Weighted clusters for the transverse-field Ising ferromagnet on the tetragonal lattice, J = (−0.4, −1), h = 2.5

Spins 1/2 with Pauli matrices X, Y, Z sit on the infinite tetragonal lattice (square layers in a simple stack). Its 3D cell has one site (A), and A(1,0,0) is A shifted by (1,0,0) cells. Each cell's three bonds form two symmetry classes:
class 1, J₁ = −0.4: A–A(1,0,0), A–A(0,1,0) (in a layer, making sheets)
class 2, J₂ = −1: A–A(0,0,1) (between layers, making chains)
H = Σ J ZᵢZⱼ − h Σ Xᵢ counts each bond once, with h = 2.5. Bound the ground-state energy per site, e.

Bounds are rounded outwards (lower ones down, upper ones up). Unless stated otherwise, gaps and percentages come from the printed numbers.

Let z₁, z₂ be the means of ⟨ZZ⟩ over each class and x that of ⟨X⟩ over the sites. Then e = −0.8 z₁ − z₂ − 2.5 x. A site's X term anticommutes with its half of its bonds, of norm 1.8. Their squares add, so e ≥ −√(2.5² + 1.8²) ≥ −3.0806.

Any state bounds e from above. These repeat a unit along the given cell vectors, perhaps with commuting or disjoint gates on top, so that interval arithmetic can evaluate them on the infinite lattice.
optimized unit | repeated by | e ≤
one unentangled spin | (1,0,0) (0,1,0) (0,0,1) | −2.6680
one spin with 3 commuting gates exp(−iθSᶻSᶻ), one a bond, in local axes | (1,0,0) (0,1,0) (0,0,1) | −2.6960
one 16-site cluster | (2,−1,−1) (1,2,1) (0,2,−2) | −2.6884
one 16-site cluster joined by four 4-site gates | (2,−1,−1) (1,2,1) (0,2,−2) | −2.6934

For Anderson's cluster bound, spread one cell's total couplings, −0.8 for z₁, −1 for z₂ and −2.5 for x, over the matching terms in a cluster, to make an operator W. Averaged over its symmetry copies, ⟨W⟩ = e in the ground state, so e ≥ λ for its lowest eigenvalue λ. The weights can be tuned, and other terms added with weights that cancel over equivalent places, since neither changes that average. These are six of 43 clusters tried with tuned weights, each the best trade-off of bound and simplicity in its size range, except IV, picked as a weaker contrast:
I, A with four of its six neighbours: A, A(0,0,1), A(0,0,−1), A(0,1,0), A(0,−1,0)
II, A with its six neighbours: A, A(0,0,1), A(0,0,−1), A(1,0,0), A(−1,0,0), A(0,1,0), A(0,−1,0)
III, A with its six neighbours and two further sites: A, A(0,0,1), A(0,0,−1), A(0,0,2), A(0,0,−2), A(1,0,0), A(−1,0,0), A(0,1,0), A(0,−1,0)
IV, a class-2 bond with eight of its ten neighbours: A, A(0,0,1), A(1,0,0), A(−1,0,0), A(0,1,0), A(0,−1,0), A(1,0,1), A(−1,0,1), A(0,1,1), A(0,−1,1)
V, A with its six neighbours and four further sites: A, A(−1,0,0), A(0,0,1), A(0,0,−1), A(1,0,0), A(0,1,0), A(0,−1,0), A(0,1,1), A(0,1,−1), A(0,−1,1), A(0,−1,−1)
VI, a class-2 bond with its ten neighbours and two further sites: A, A(0,0,1), A(0,0,−1), A(0,0,2), A(0,0,−2), A(0,0,3), A(1,0,0), A(−1,0,0), A(0,1,0), A(0,−1,0), A(1,0,1), A(−1,0,1), A(0,1,1), A(0,−1,1)

The table has certified lower bounds on e, with the number of free weights in brackets. The gap is from a row's best bound to the best trial state's energy, relative to that energy's magnitude, 2.6960.
cluster | sites | bonds by class | equal weights | tuned weights | added pair terms | added three-site terms | gap | seconds
I | 5 | 2+2 | −2.9373 | −2.8058 (2) | none free | none free | 4.1% | 0.1
II | 7 | 4+2 | −2.9921 | −2.7662 (2) | none free | none free | 2.6% | 0.5
III | 9 | 4+4 | −2.9139 | −2.7489 (4) | −2.7471 (9) | −2.7470 (23) | 1.9% | 1
IV | 10 | 8+5 | −2.8297 | −2.7813 (2) | −2.7806 (4) | −2.7805 (11) | 3.1% | 1
V | 11 | 8+6 | −2.8397 | −2.7428 (7) | −2.7317 (28) | −2.7309 (140) | 1.3% | 45
VI | 14 | 8+9 | −2.8451 | −2.7269 (6) | −2.7208 (24) | not run | 0.92% | 21
On VI, tuned weights close 79% of the gap from −2.8451 and added pair terms 4.1%. The 9 sites of III beat the 10 of IV by 0.0335.

Number the sites of V from 1 to 11. Each row's terms share its weight evenly.
for | terms | equal weight | mean in a ground state of that W | tuned weight
z₁ | 1–2, 1–5 | −0.2 | 0.300 | −0.26
z₁ | 1–6, 1–7 | −0.2 | 0.519 | −0.43
z₁ | 3–8, 3–10, 4–9, 4–11 | −0.4 | 0.417 | −0.11
z₂ | 1–3, 1–4 | −1/3 | 0.570 | −0.73
z₂ | 6–8, 6–9, 7–10, 7–11 | −2/3 | 0.486 | −0.27
x | 1 | −5/22 | 0.610 | −1.17
x | 2, 5 | −5/11 | 0.950 | −0.13
x | 3, 4 | −5/11 | 0.752 | −0.52
x | 6, 7 | −5/11 | 0.733 | −0.48
x | 8, 9, 10, 11 | −10/11 | 0.825 | −0.2
Equal weights let x be 0.610 on site 1 but 0.950 on the equivalent site 2. Tuning gives these two terms the weights −1.2 and −0.065, and both means become 0.807 in a mixture of the tuned W's lowest states. With these rounded weights, interval Cholesky factorization proves W ≥ −2.7428, so e ≥ −2.7428.

That optimum still tells apart operators that the lattice makes equivalent. Added terms equalize the sets (a), (b) and (c) in turn, each the best of up to four tried, using five of the 21 further free weights.
set | added terms | mean just before its turn | weight
(a) | Z₁Z₈, Z₁Z₉, Z₁Z₁₀, Z₁Z₁₁ | 0.318 | −0.28
(a) | Z₂Z₃, Z₂Z₄, Z₃Z₅, Z₄Z₅ | 0.376 | 0.16
(a) | Z₃Z₆, Z₄Z₆, Z₃Z₇, Z₄Z₇ | 0.356 | 0.12
(b) | Z₂Z₅ | 0.423 | 0.03
(b) | Z₆Z₇ | 0.350 | −0.02
(b) | Z₈Z₁₀, Z₉Z₁₁ | 0.372 | −0.01
(c) | Z₃Z₄ | 0.437 | 0.05
(c) | Z₈Z₉, Z₁₀Z₁₁ | 0.391 | −0.05
The ten earlier weights are now −0.36, −0.44, 0, −0.76, −0.24, −1.5, −0.02, −0.14, −0.4, −0.44. With this rounding, W ≥ −2.7344, so e ≥ −2.7344, a gain of 0.0084. With unrounded weights, the three steps bring 73%, 13% and 14% of the gain. The table's −2.7317 comes from a separate certificate, with all 28 free weights tuned to seven decimals.

The best lower bound is the table's entry for VI with added pair terms, whose certificate isn't printed. So −2.7208 ≤ e ≤ −2.6960, which is 0.0280 to 0.0528 below the unentangled state's −2.6680. Quantum Monte Carlo on 1000 sites at temperature 1/10 gives an uncertified −2.6996 ± 0.0008, 85% of the way from the lower bound to the upper.
uncertified mean | optimum of cluster VI | best trial state | difference × coefficient in e
z₁ | 0.3821 | 0.4506 | −0.0548
z₂ | 0.4284 | 0.4860 | −0.0576
x | 0.7947 | 0.7399 | 0.1370
The last column adds up to 0.0246, which differs from cluster VI's gap of 0.0248 owing to rounding.

Retuning cluster V, without added terms, at other values of h gives these bounds, beside its uncertified means:
h | e ≥ | z₁ | z₂ | x
1 | −1.9402 | 0.92 | 0.92 | 0.28
1.5 | −2.1193 | 0.81 | 0.82 | 0.44
2 | −2.3824 | 0.61 | 0.65 | 0.62
3 | −3.1733 | 0.22 | 0.29 | 0.90
3.5 | −3.6353 | 0.15 | 0.22 | 0.94
4.5 | −4.5949 | 0.09 | 0.15 | 0.97
Used as a trial state at another h, the original ground state has energy e + (−x)(h − 2.5), which can't be below that row's bound. Since e ≤ −2.6960, h = 3.5 gives x ≤ (−3.6353 + 2.6960)/(−1) ≤ 0.940 and h = 2 gives x ≥ (−2.3824 + 2.6960)/0.5 ≥ 0.627.